N-representability conditions along a potential curve: starting from one C–H σ bond and one C–S σ bond of the molecule CSC(=N)O with its C1–S bond stretched to 2.05 Å

We compare three geometries.
A. The molecule C₂H₅NOS (SMILES CSC(=N)O, with its heavy atoms numbered from the left), with its C1–S bond stretched from 1.82 to 2.05 Å. Bond lengths in Å: C1–H6 1.09.
B. The molecule C₂H₅NOS, with its C1–S bond stretched from 1.82 to 2.80 Å. Bond lengths in Å: C1–H6 1.09.
C. The molecule C₂H₅NOS, with its C1–S bond stretched from 1.82 to 3.95 Å. Bond lengths in Å: C1–H6 1.09.

We keep 4 electrons in 4 localized RHF/6-31G orbitals, and freeze the other 44. Filled in the mean field: 1 = σ(C1–H6), 2 = σ(C1–S). Empty: 3 = σ*(C1–S), 4 = σ*(C1–H6).

H = Σ h_pq E_pq + ½ Σ (pq|rs)(E_pq E_rs − δ_qr E_ps), where E_pq = a_p†a_q + b_p†b_q, and a and b annihilate up and down electrons. Our bounds are for this finite model, defined by these rounded integrals, with h_pq = h_qp, (pq|rs) = (qp|rs) = (rs|pq) and all others zero. Repulsion integrals under 8 were replaced by their mean field. All energies are in millihartree. H leaves out the nuclear repulsion and the frozen electrons' energy, which change with the geometry, so only the gaps can be compared between geometries. Each integral is given at A/B/C.
h11 = −2087/−1989/−1915, h22 = −1794/−1335/−1059, h33 = −1379/−1357/−1293, h44 = −1186/−1084/−1020, h12 = −108/−37/0, h13 = −51/−35/−19, h14 = −123/−85/−65, h23 = −217/−215/−215, h24 = −37/−35/−39, h34 = −45/−69/−55
(11|11) = 692/697/699, (11|22) = 352/277/214, (11|33) = 399/406/411, (11|44) = 636/639/639, (22|22) = 512/395/341, (22|33) = 471/368/288, (22|44) = 344/267/206, (33|33) = 490/458/442, (33|44) = 392/391/390, (44|44) = 636/638/638
(12|12) = 16/12/10, (13|13) = 25/30/33, (14|14) = 157/158/158, (23|23) = 130/125/128, (24|24) = 12/8/0, (34|34) = 21/22/22
(11|12) = 8/0/−9, (11|14) = 0/0/8, (11|23) = 118/130/143, (11|24) = 24/24/26, (22|12) = 23/14/8, (22|13) = 25/17/10, (22|14) = 67/43/29, (22|23) = 0/−26/−53, (22|34) = 8/9/0, (33|12) = 17/11/8, (33|13) = 17/13/9, (33|14) = 92/92/92, (33|23) = 56/80/105, (44|12) = 0/−8/−10, (44|14) = −23/−26/−29, (44|23) = 115/123/133, (44|24) = 20/22/25
(12|13) = 18/18/17, (12|14) = 12/12/12, (12|24) = 10/0/0, (12|34) = 14/12/11, (13|24) = 13/11/10, (13|34) = 20/22/23, (14|23) = 43/41/41, (14|24) = −8/−8/0, (23|24) = 0/0/10, (24|34) = 15/11/10

We want one set of conditions that bounds the energy E of the lowest singlet well at all three geometries. Which are needed where? The variational 2-RDM (two-electron reduced density matrix) lower bound, or bootstrap, is a semidefinite program. Its unknowns are the one- and two-body moments (expectation values), and it minimizes ⟨H⟩ under conditions that the true state meets. The moments that it finds, the minimizer, need not be those of any state. They can be taken real, and averaged over spin rotations. We start with the sum rules ⟨N⟩ = 4, ⟨E_pq N⟩ = 4⟨E_pq⟩ and ⟨S²⟩ = 0, and with ⟨O†O⟩ ≥ 0 for every O that removes two electrons (the P condition), adds two (Q) or moves one (G). At each step we try further conditions, going on to larger ones, up to a limit, if none gains much. We shortlist them by their results, and from that list keep the cheapest that lowers the largest gap at least nine tenths as much as the best.

For orbital 1, say, α1 = a1†a1, β1 = b1†b1, α1′ = 1 − α1, n1 = E11, m1 = 2 − n1, S1 is its spin, and z1, s1 and d1 project on zero, single and double occupation. Numbers are computed in floating point unless they are called proved. Proved bounds are rounded outwards. Unproved energies and gains can be off by 1 in their last digit, as we round them so that they add up. Working uses the printed numbers, an expectation value given without working uses the unrounded moments, and a 0 may be a small number rounded.

The upper bounds come from trial states. Their main configurations are given as the number of electrons in each orbital, with their weights rounded down.
At A, the lowest singlet eigenvector is at −5216.862, with 2200 97.2%, 2020 1.6%, 0202 0.78%, 1111 0.18%, 2110 0.02%, 0220 0.02%.
At B, the lowest singlet eigenvector is at −4524.240, with 2200 90.7%, 2020 6.6%, 2110 1.3%, 0202 0.73%, 1111 0.26%, 0022 0.06%.
At C, the lowest singlet eigenvector is at −4159.166, with 2200 67.0%, 2020 18.3%, 2110 12.6%, 0202 0.54%, 1111 0.46%, 2011 0.25%.

Step 1. P, Q and G leave gaps of 1.182, 1.896 and 2.653.

We look at A. We show a few of the moments, rounded, in units of 10⁻⁴. We mostly pick ones that differ a lot from the trial state's, or that a test below depends on.
moment | meaning | trial state | minimizer
z1 | σ(C1–H6) empty | 82 | 91
m1m2 | holes in σ(C1–H6) times holes in σ(C1–S) | 28 | 72
m1n3 | holes in σ(C1–H6) times electrons in σ*(C1–S) | 37 | 80
n3n4 | electrons in σ*(C1–S) times electrons in σ*(C1–H6) | 26 | 71
S1·S4 | spin correlation of σ(C1–H6) and σ*(C1–H6) | −9 | −8
E41² | a pair from σ(C1–H6) to σ*(C1–H6) | −1779 | −1837
E31E42 | electrons from σ(C1–H6) to σ*(C1–S) and from σ(C1–S) to σ*(C1–H6) | −55 | −229
Against the trial state, the minimizer changes the terms of H that move no electrons by +1.33. Among the others, it saves most on moving a pair from σ(C1–H6) to σ*(C1–H6) (−0.91), then two electrons from σ(C1–H6) and σ(C1–S) to σ*(C1–S) and σ*(C1–H6) (−0.84), then a pair from σ(C1–S) to σ*(C1–S) (−0.71).
With K = n3 + n4 electrons excited, ⟨K(K − 1)⟩/⟨K⟩ would be 1 for double excitations alone. It is 1.02 in the trial state and 1.20 in the minimizer, whose excitations come in larger bunches.

To find the numbered tests, we scan thousands of simple inequalities at the minimizer, and pick a few that it breaks, favouring short ones with a large estimated gain.

(1) The spin of σ(C1–H6) can't pair fully with σ(C1–S) and σ*(C1–H6) at once. They have spin j ≤ 1, and its product with a spin ½ is at least −(j + 1)/2. So S1·(S2 + S4) ≥ −s1.
⟨s1 + S1·S2 + S1·S4⟩ = 12 + (−9) + (−8) = −5, which is impossible. The trial state gives 0.8.

We look at B.
moment | meaning | trial state | minimizer
z1 | σ(C1–H6) empty | 84 | 100
m1m2 | holes in σ(C1–H6) times holes in σ(C1–S) | 60 | 144
n3n4 | electrons in σ*(C1–S) times electrons in σ*(C1–H6) | 65 | 150
E41² | a pair from σ(C1–H6) to σ*(C1–H6) | −1788 | −1882
E21E43 | electrons from σ(C1–H6) to σ(C1–S) and from σ*(C1–S) to σ*(C1–H6) | −308 | −436
Against the trial state, the minimizer changes the terms of H that move no electrons by +2.23. Among the others, it saves most on moving a pair from σ(C1–H6) to σ*(C1–H6) (−1.48), then two electrons from σ(C1–H6) and σ(C1–S) to σ*(C1–S) and σ*(C1–H6) (−1.19), then a pair from σ(C1–H6) to σ*(C1–S) (−0.76).

Erdahl's T2 condition is ⟨O†O + OO†⟩ ≥ 0 for any sum O of products of a creator followed by two annihilators. The three-body terms cancel.
(2) This tests the amplitude for moving two electrons from σ(C1–H6) and σ*(C1–S) to σ(C1–S) and σ*(C1–H6) with the T2 operators u = b1†a1a4, v = b1†a2a3 and w = b2†a1a3, writing (u,v) for ⟨u†v + vu†⟩.
(u,u) = ⟨α1β1′α4 + α1′β1α4′⟩ = ⟨α1′ − α1′β1′ − α1′α4 + β1′α4⟩ = 110 − 100 − 107 + 98 = 1
(v,v) = ⟨β1′α2α3 + β1α2′α3′⟩ = ⟨α2′ − β1′α2′ + β1′α3 − α2′α3⟩ = 775 − 40 + 41 − 772 = 4
(w,w) = ⟨α1β2′α3 + α1′β2α3′⟩ = ⟨α1′ − α1′β2′ − α1′α3 + β2′α3⟩ = 110 − 40 − 35 + 699 = 734
(u,v) = ⟨a1†a4†a3a2⟩ = −1
(u,w) = ⟨−a4†b2†b1a3⟩ = 99
(v,w) = ⟨−a2†b2†b1a1⟩ = −65
For O = 7u − 3v − w, (O,O) = 49(1) + 9(4) + 734 − 42(−1) − 14(99) + 6(−65) = −915, which is impossible. The trial state gives 127.

We look at C.
moment | meaning | trial state | minimizer
d4 | σ*(C1–H6) doubly occupied | 82 | 108
m1m2 | holes in σ(C1–H6) times holes in σ(C1–S) | 164 | 235
n3n4 | electrons in σ*(C1–S) times electrons in σ*(C1–H6) | 184 | 258
E41² | a pair from σ(C1–H6) to σ*(C1–H6) | −1793 | −1971
E21E43 | electrons from σ(C1–H6) to σ(C1–S) and from σ*(C1–S) to σ*(C1–H6) | −537 | −689
Against the trial state, the minimizer changes the terms of H that move no electrons by +2.33. Among the others, it saves most on moving a pair from σ(C1–H6) to σ*(C1–H6) (−2.81), then a pair from σ(C1–H6) to σ*(C1–S) (−1.17), then an electron from σ(C1–H6) to σ*(C1–H6) (−1.04).

(3) This tests the amplitude for moving an electron from σ*(C1–S) to σ*(C1–H6) with the T2 operators u = b4†a1a4, v = b3†a2a4 and w = b4†a1a3.
(u,u) = ⟨α1α4β4′ + α1′α4′β4⟩ = ⟨α4 − α1′α4 + α1′β4 − α4β4⟩ = 148 − 130 + 112 − 108 = 22
(v,v) = ⟨α2β3′α4 + α2′β3α4′⟩ = ⟨α4 + α2′β3 − α2′α4 − β3α4⟩ = 148 + 1896 − 70 − 77 = 1897
(w,w) = ⟨α1α3β4′ + α1′α3′β4⟩ = ⟨α3 − α1′α3 + α1′β4 − α3β4⟩ = 2534 − 57 + 112 − 77 = 2512
(u,v) = ⟨−a2†b4†b3a1⟩ = 185
(u,w) = ⟨a4†a3 − a4†a3α1′ − a4†a3β4⟩ = 220 − 7 − (−13) = 226
(v,w) = 0
For O = 12u − v − w, (O,O) = 144(22) + 1897 + 2512 − 24(185) − 24(226) + 2(0) = −2287, which is impossible. The trial state gives 777. Mixing in 2287/3064 ≈ 75% of the trial state would repair it, so alone it can close at most that much of the gap.

T1 is like T2, but for products of three annihilators. Braces limit O to some orbitals. Three sets in braces give the orbitals for each of O's three factors. Doublet or quartet limits O to that spin. We can ask that a few orbitals have a positive reduced density matrix, with only the electron numbers and spins that the other orbitals can complete. Its higher moments are new unknowns, shared with any other condition on those orbitals.
A condition's cost is its number of Lagrange multipliers: one for an equation or inequality, and r(r + 1)/2 for each spin block with r rows, which makes 424 for P, Q and G. Its gain is the rise in the bound when we add it and solve again.
To search for good orbitals for a type of condition, we estimate the gains of many choices at one geometry, solve with up to three of the most promising, and list the best at that geometry. Other candidates may just take the orbitals of a numbered test. In all we solve with 20 conditions, and list 10.
condition | cost | gain at A | gain at B | gain at C | largest gap
(1) alone | 1 | 0.114 | 0.066 | 0.006 | 2.647
(3) alone | 1 | 0.035 | 0.211 | 0.715 | 1.938
T1 on {2,3} | 3 | 0.002 | 0.011 | 0.008 | 2.645
doublet T2 on {1,4}†{2}{3} | 10 | 0.044 | 0.124 | 0.000 | 2.653
(1) for every choice of orbitals | 12 | 0.114 | 0.066 | 0.006 | 2.647
density matrix of {1,3} | 15 | 0.116 | 0.071 | 0.029 | 2.624
(2) for every choice of orbitals | 24 | 0.459 | 0.723 | 0.232 | 2.421
(3) for every choice of orbitals | 24 | 0.134 | 0.253 | 0.718 | 1.935
doublet T2 on {2,3}†{3}{1,4} | 36 | 0.318 | 0.109 | 0.000 | 2.653
doublet T2 on {1}†{1,4}{2,3} | 36 | 0.168 | 0.289 | 0.431 | 2.222
We keep (3) alone, and the gaps become 1.147, 1.685 and 1.938.

Step 2. The largest gap is at C.
moment | meaning | trial state | minimizer
n3 | electrons in σ*(C1–S) | 5084 | 5055
m1n3 | holes in σ(C1–H6) times electrons in σ*(C1–S) | 176 | 242
n3n4 | electrons in σ*(C1–S) times electrons in σ*(C1–H6) | 184 | 248
E31² | a pair from σ(C1–H6) to σ*(C1–S) | −196 | −602
E41² | a pair from σ(C1–H6) to σ*(C1–H6) | −1793 | −1882

(4) This tests the amplitude for moving two electrons from σ(C1–H6) and σ*(C1–S) to σ(C1–S) and σ*(C1–H6) with the T1 operators u = b1a2a3, v = a1b2a4 and w = a2b2a4.
(u,u) = ⟨β1α2α3 + β1′α2′α3′⟩ = ⟨α3 + β1′α2′ − β1′α3 − α2′α3⟩ = 2527 + 67 − 65 − 2516 = 13
(v,v) = ⟨α1β2α4 + α1′β2′α4′⟩ = ⟨α4 + α1′β2′ − α1′α4 − β2′α4⟩ = 149 + 67 − 122 − 65 = 29
(w,w) = ⟨α2β2α4 + α2′β2′α4′⟩ = ⟨α4 + α2′β2′ − α2′α4 − β2′α4⟩ = 149 + 1887 − 71 − 65 = 1900
(u,v) = 0
(u,w) = ⟨−a4†b2†b1a3⟩ = 195
(v,w) = ⟨−a2†a1β2′ + a2†a1α4⟩ = −(−102) + (−12) = 90
For O = 9u + 2v − w, (O,O) = 81(13) + 4(29) + 1900 + 36(0) − 18(195) − 4(90) = −801, which is impossible. The trial state gives 642.

(5) X = α2′ + β4 − α3 takes integer values, so X(X − 1) ≥ 0.
⟨½X(X − 1)⟩ = ⟨α3 − α2′α3 + α2′β4 − α3β4⟩ = 2527 − 2516 + 65 − 79 = −3, which is impossible. The trial state gives 4.4. So alone it can close at most 3/7.4 ≈ 41% of the gap.

T2′ extends T2 by letting each of its two squares add its own single annihilators, on any of the same orbitals, to O.
We solve with 22 conditions, and list 10.
condition | cost | gain at A | gain at B | gain at C | largest gap
(5) alone | 1 | 0.004 | 0.045 | 0.027 | 1.911
(4) with any coefficients | 6 | 0.278 | 0.260 | 0.246 | 1.692
(4) for every choice of orbitals | 24 | 0.289 | 0.245 | 0.216 | 1.722
T2 on {4}†{1,3}{2,3} | 34 | 0.004 | 0.046 | 0.199 | 1.739
doublet T2 on {1,4}†{1}{2,3} | 36 | 0.242 | 0.244 | 0.188 | 1.750
doublet T2 on {1}†{1,4}{2,3} | 36 | 0.148 | 0.208 | 0.202 | 1.736
T1 on {1,2,3} | 37 | 0.431 | 0.675 | 0.568 | 1.370
T2 on {1,2} | 39 | 0.000 | 0.000 | 0.000 | 1.938
T2′ on {1,2} | 81 | 0.000 | 0.000 | 0.000 | 1.938
T2 on {1,4}†{1,2}{2,3} | 126 | 0.319 | 0.431 | 0.427 | 1.511
We keep T1 on {1,2,3}, and the gaps become 0.716, 1.010 and 1.370.

Step 3. The largest gap is at C.
moment | meaning | trial state | minimizer
z1 | σ(C1–H6) empty | 84 | 102
m1m2 | holes in σ(C1–H6) times holes in σ(C1–S) | 164 | 231
m1n3 | holes in σ(C1–H6) times electrons in σ*(C1–S) | 176 | 252
E41² | a pair from σ(C1–H6) to σ*(C1–H6) | −1793 | −1866
E21m1 | an electron from σ(C1–H6) to σ(C1–S), times holes in σ(C1–H6) | −4 | −24

(6) This tests the amplitude for moving an electron from σ(C1–H6) to σ*(C1–H6) with the T2 operators u = b1†a1a4, v = b2†a1a4 and w = b2†a1a2.
(u,u) = ⟨α1β1′α4 + α1′β1α4′⟩ = ⟨α1′ − α1′β1′ − α1′α4 + β1′α4⟩ = 132 − 102 − 120 + 103 = 13
(v,v) = ⟨α1β2′α4 + α1′β2α4′⟩ = ⟨α1′ − α1′β2′ − α1′α4 + β2′α4⟩ = 132 − 67 − 120 + 65 = 10
(w,w) = ⟨α1α2β2′ + α1′α2′β2⟩ = ⟨β2′ + α1′α2′ − α1′β2′ − α2′β2′⟩ = 2550 + 48 − 67 − 1889 = 642
(u,v) = ⟨b2†b1α1′ − b2†b1α4⟩ = −12 − (−16) = 4
(u,w) = ⟨−a4†b2†b1a2⟩ = −106
(v,w) = ⟨−a4†a2α1′ + a4†a2β2′⟩ = −3 + (−87) = −90
For O = 4u + 3v + w, (O,O) = 16(13) + 9(10) + 642 + 24(4) + 8(−106) + 6(−90) = −352, which is impossible. The trial state gives 107. So alone it can close at most 352/459 ≈ 77% of the gap.

We solve with 27 conditions, and list 11.
condition | cost | gain at A | gain at B | gain at C | largest gap
(6) alone | 1 | 0.000 | 0.031 | 0.217 | 1.153
(6) with any coefficients | 6 | 0.000 | 0.070 | 0.237 | 1.133
doublet T2 on {1}†{1,4}{2,3} | 36 | 0.038 | 0.077 | 0.068 | 1.302
T1 on {1,3,4} | 37 | 0.007 | 0.010 | 0.158 | 1.212
T2 on {1,2} | 39 | 0.000 | 0.000 | 0.000 | 1.370
density matrix of {1,3,4} | 78 | 0.350 | 0.494 | 0.986 | 0.516
T2′ on {1,2} | 81 | 0.000 | 0.000 | 0.000 | 1.370
T2 on {1,2,3}†{1}{3,4} | 99 | 0.154 | 0.166 | 0.339 | 1.031
T2 on {2,3}†{1,4}{1,3,4} | 157 | 0.335 | 0.432 | 0.760 | 0.610
all of T1 | 220 | 0.667 | 0.944 | 1.324 | 0.066
T2′ on {2,3}†{1,4}{1,2,4} | 321 | 0.458 | 0.490 | 0.804 | 0.566
We keep all of T1, and the gaps become 0.049, 0.066 and 0.046.

The non-parallelity error, the largest gap less the smallest, has gone from 1.471 to 0.020. For comparison, P, Q and G would leave 0.000, 0.000 and 0.000 with all of T2′ at a cost of 2928.

For the conditions that we kept, the Lagrange multipliers write H as a constant plus terms with nonnegative expectation values (a sum-of-squares certificate, too long to print). Rounding them and the trial states, checking in exact arithmetic and rounding the result outwards proves −5216.912 ≤ E(A) ≤ −5216.861, −4524.307 ≤ E(B) ≤ −4524.240 and −4159.212 ≤ E(C) ≤ −4159.165.
Evaluating the certificate in the trial state shows where the remaining gap at B is, rounded so as to add up: 0.011 in P, 0.020 in Q, 0.032 in G and 0.003 in all of T1. The other conditions have under 0.001 each.